Weighted clusters for the spin-1 bilinear-biquadratic model on a four-coordinated tetragonal net, J = (1, 0.6), b = 1.5

Spins 1 sit on an infinite four-coordinated tetragonal net. Its 3D cell has eight sites (A1 to A8), and A2(0,0,1) is A2 shifted by (0,0,1) cells. Each cell's 16 bonds form two symmetry classes:
class 1, J₁ = 1: A1–A2, A1–A2(0,0,1), A3–A4, A3–A4(0,0,−1), A5–A8, A5–A8(0,0,−1), A6–A7, A6–A7(0,0,1) (making chains)
class 2, J₂ = 0.6: A1–A3, A1–A8(−1,0,−1), A2–A4(0,1,−2), A2–A5, A3–A7(−1,−1,1), A4–A6(0,−1,−1), A5–A6, A7–A8(0,1,1) (making chains)
H = Σ J [Sᵢ·Sⱼ + b (Sᵢ·Sⱼ)²] counts each bond once, with b = 1.5 and ħ = 1. Bound the ground-state energy per site, e.

Bounds are rounded outwards (lower ones down, upper ones up). Unless stated otherwise, gaps and percentages come from the printed numbers.

Let c₁, c₂ be the means of ⟨S·S⟩ over each class and q₁, q₂ those of ⟨(S·S)²⟩ over each class. Then e = c₁ + 0.6 c₂ + 1.5 q₁ + 0.9 q₂. One bond has S·S = −2, −1, 1 at total spin 0, 1, 2, with levels 4, 0.5, 2.5 in class 1; 2.4, 0.3, 1.5 in class 2. Term by term, e ≥ 0.5 + 0.3 = 0.8000.

Any state bounds e from above. These repeat a unit along the given cell vectors, perhaps with commuting or disjoint gates on top, so that interval arithmetic can evaluate them on the infinite lattice.
optimized unit | repeated by | e ≤
eight unentangled spins | (1,0,0) (0,1,0) (0,0,1) | 2.4 + 10⁻⁶
four 6-site clusters | (1,0,0) (0,1,0) (0,0,3) | 2.0132
four 6-site clusters joined by seven 3-site and one 2-site gate | (1,0,0) (0,1,0) (0,0,3) | 1.9379

For Anderson's cluster bound, spread one cell's total couplings, 8 for c₁, 4.8 for c₂, 12 for q₁ and 7.2 for q₂, over the matching terms in a cluster, to make an operator W. Averaged over its symmetry copies, ⟨W⟩ = 8e in the ground state, so e ≥ λ/8 for its lowest eigenvalue λ. The weights can be tuned, and other terms added with weights that cancel over equivalent places, since neither changes that average. These are five of 35 clusters tried with tuned weights, each the best trade-off of bound and simplicity in its size range, except IV, picked as a weaker contrast:
I, A1 with its four neighbours: A1, A2, A2(0,0,1), A3, A8(−1,0,−1)
II, a class-1 bond with four of its six neighbours: A1, A2, A1(0,0,−1), A2(0,0,1), A5, A8(−1,0,−1)
III, a class-1 bond with its six neighbours: A1, A2, A1(0,0,−1), A2(0,0,1), A5, A8(−1,0,−1), A3, A4(0,1,−2)
IV, an octagon: A1, A2, A5, A8, A7(0,−1,−1), A6(0,−1,−2), A4(0,0,−1), A3
V, a class-1 bond with its six neighbours and two further sites: A1, A2, A1(0,0,−1), A2(0,0,1), A5, A8(−1,0,−1), A3, A4(0,1,−2), A1(0,0,1), A2(0,0,−1)

The table has certified lower bounds on e, with the number of free weights in brackets. The gap is from a row's best bound to the best trial state's energy, relative to 1.2621, that state's depth below the infinite-temperature energy 3.2.
cluster | sites | bonds by class | equal weights | tuned weights | added pair terms | added four-site terms | gap | seconds
I | 5 | 2+2 | 1.4775 | none free | none free | none free | 36% | <0.1
II | 6 | 3+2 | 1.2242 | 1.4149 (2) | none free | none free | 41% | 0.2
III | 8 | 3+4 | 1.5201 | 1.6336 (4) | 1.6506 (8) | 1.6518 (14) | 23% | 1
IV | 8 | 4+4 | 1.3217 | none free | 1.3217 (2) | none free | 49% | 0.3
V | 10 | 5+4 | 1.4879 | 1.6581 (6) | 1.6703 (18) | not run | 21% | 31
On V, tuned weights close 38% of the gap from 1.4879 and added pair terms 2.7%. The 5 sites of I beat the 8 of IV by 0.1558.

Number the sites of V from 1 to 10. Each row's terms share its weight evenly.
for | terms | equal weight | mean in a ground state of that W | tuned weight
c₁ | 1–2 | 1.6 | −0.215 | 3.54
c₁ | 1–4, 2–3 | 3.2 | −0.367 | 3.76
c₁ | 3–10, 4–9 | 3.2 | −0.939 | 0.7
c₂ | 1–6, 2–5 | 2.4 | −0.756 | 2.4
c₂ | 1–7, 2–8 | 2.4 | −0.756 | 2.4
q₁ | 1–2 | 2.4 | 1.120 | 5.9
q₁ | 1–4, 2–3 | 4.8 | 1.079 | 5.9
q₁ | 3–10, 4–9 | 4.8 | 1.003 | 0.2
q₂ | 1–6, 2–5 | 3.6 | 1.024 | 3.6
q₂ | 1–7, 2–8 | 3.6 | 1.024 | 3.6
Equal weights let c₁ be −0.939 on 3–10 but −0.215 on the equivalent 1–2. Tuning gives these two terms the weights 0.35 and 3.5, and both means become −0.641 in a mixture of the tuned W's lowest states. For total Sᶻ = 0, 1, 2, 3, 4, W's lowest levels are 13.2650, 13.2665, 13.2665, 13.2665, 13.3230, and no other sector goes below the least of them. With these rounded weights, interval Cholesky factorization proves W ≥ 13.2650, so e ≥ 1.6581.

That optimum still tells apart operators that the lattice makes equivalent. Added terms equalize the sets (a), (b) and (c) in turn, each the best of up to four tried, using three of the twelve further free weights.
set | added terms | mean just before its turn | weight
(a) | (S·S)² on 3–6, 4–5 | 1.572 | −0.22
(a) | (S·S)² on 7–9, 8–10 | 1.930 | 0.22
(b) | (S·S)² on 1–5, 2–6 | 1.343 | −0.22
(b) | (S·S)² on 3–8, 4–7 | 1.486 | 0.22
(c) | S·S on 3–7, 4–8 | −0.077 | 0.1
(c) | S·S on 5–10, 6–9 | −0.229 | −0.1
The ten earlier weights are now 3.36, 3.76, 0.88, 2.46, 2.34, 5.03, 5.51, 1.46, 3.51, 3.69. With this rounding, W ≥ 13.3156, so e ≥ 1.6644, a gain of 0.0063. With unrounded weights, the three steps bring 51%, 33% and 16% of the gain. The table's 1.6703 comes from a separate certificate, with all 18 free weights tuned to seven decimals.

The best lower bound is the table's entry for V with added pair terms, whose certificate isn't printed. So 1.6703 ≤ e ≤ 1.9379, which is 0.4621 to 0.7297 below the unentangled state's 2.4.
uncertified mean | optimum of cluster V | best trial state | difference × coefficient in e
c₁ | −0.6430 | −0.5831 | 0.0599
c₂ | −0.2525 | −0.0688 | 0.1102
q₁ | 1.0257 | 1.0270 | 0.0020
q₂ | 1.0292 | 1.1352 | 0.0954
The last column adds up to 0.2675, which differs from cluster V's gap of 0.2676 owing to rounding.

Retuning cluster III, without added terms, at other values of b gives these bounds, beside its uncertified means:
b | e ≥ | c₁ | c₂ | q₁ | q₂
0 | −2.0204 | −1.34 | −1.14 | 2.41 | 2.14
0.5 | −0.2594 | −1.19 | −1.04 | 1.92 | 1.96
1 | 0.7866 | −0.74 | −0.44 | 1.09 | 1.19
2 | 2.4531 | −0.64 | −0.27 | 1.01 | 1.03
2.5 | 3.2642 | −0.63 | −0.25 | 1.01 | 1.02
3.5 | 4.8766 | −0.61 | −0.24 | 1.00 | 1.01
Used as a trial state at another b, the original ground state has energy e + (q₁ + 0.6 q₂)(b − 1.5), which can't be below that row's bound. Since e ≤ 1.9379, b = 0.5 gives q₁ + 0.6 q₂ ≤ (−0.2594 − 1.9379)/(−1) ≤ 2.198.